Gap of a frustration-free condensate with 2 modes

N bosons with annihilators a, b have the Hamiltonian H/N, where H = 2B₁†B₁ + 3B₂†B₂ + B₃†B₃ and
B₁ = a² − ab
B₂ = a² − b²
B₃ = ab − b²
Bound the least nonzero level Δ as N → ∞.

All bounds are rounded outwards (lower ones down, upper ones up). The percentage width comes from the printed bounds.

H is a sum of positive terms hᵢⱼ, one for each pair of particles. On monomials in the creation operators it acts by differentiation, and is an integer matrix. Two particles: H = [[10,−2,−6], [−4,3,−2], [−6,−1,8]] on a²,ab,b². So a pair term has norm at most 15.217.

Upper bounds. A condensate φ on which every B vanishes has zero energy. Move one boson to an eigenvector of the weighted sum of ∇B∇Bᵀ/|φ|². That state is an eigenstate of H/N up to an error of order 1/√N, so each nonzero eigenvalue x is at least Δ. For example, by amplitudes a:b,
1:1 has [[15,−15], [−15,15]]/2, x(x − 15) = 0, so Δ ≤ 15.

Lower bounds. H² sums products of pair terms that coincide (≥ 0), share one particle (T) or are disjoint (R ≥ 0). If T + tR ≥ κH for n particles and some fixed t, averaging over the n-subsets of N particles gives T + tR(n − 3)/(N − 3) ≥ κH(N − 2)/(n − 2). For large N the left side is at most H², so Δ ≥ κ/(n − 2). For n = 3, κ is the least generalized eigenvalue away from the zero mode. On the class of connected states on which H acts:
a³,a²b,ab²,b³: H = [[30,−4,−6,0], [−12,16,−6,−18], [−18,−6,14,−6], [0,−6,−2,24]], T = [[624,−108,−136,108], [−324,266,−34,−372], [−408,−34,212,−126], [108,−124,−42,390]], 9κ³ − 444κ² + 6975κ − 35200 = 0, κ = 11.56
So Δ ≥ 11.5.
For n = 4, t = 1, κ is the least generalized eigenvalue away from the zero mode. On the class of connected states on which H acts:
a⁴,a³b,a²b²,ab³,b⁴: H = [[60,−6,−6,0,0], [−24,39,−10,−18,0], [−36,−15,30,−12,−36], [0,−18,−8,33,−12], [0,0,−6,−3,48]], T + R = [[3096,−444,−376,180,216], [−1776,1650,−324,−864,576], [−2256,−486,1256,−324,−2040], [720,−864,−216,1182,−696], [216,144,−340,−174,1944]], κ = 28.90
So Δ ≥ 14.4.

Lower bounds on Δ as n grows. Knabe's version uses only the n-particle gap ε and the pair term's norm, and the other columns are κ/(n − 2):
n | largest matrix | gap ε of H ≥ | Knabe (ε − 15.217)/(n − 2) | t = 0 | t = 1 | t = 100 | seconds
3 | 4 | 17.34 | 2.123 | 11.5 | 11.5 | 11.5 | 0.01
4 | 5 | 34.69 | 9.7365 | 11.5 | 14.45 | 14.9973 | 0.01
5 | 6 | 57.82 | 14.201 | 11.5 | 14.89 | 14.9986 | 0.01
7 | 8 | 89.81 | 14.9186 | 11.5 | 14.941 | 14.9993 | 0.01
10 | 11 | 134.8 | 14.9 | 11.5 | 14.964 | 14.9996 | 0.01
15 | 16 | 209.8 | 14.9 | 11.5 | 14.978 | 14.9997 | 0.02
25 | 26 | 359.8 | 14.9 | 11.5 | 14.988 | 14.9998 | 0.02

So 14.9998 ≤ Δ ≤ 15, a width of 0.0013% of the upper bound. A worst state (uncertified) at n = 25, t = 100 has mean composition 50:50%, against 50:50% for the best condensate above.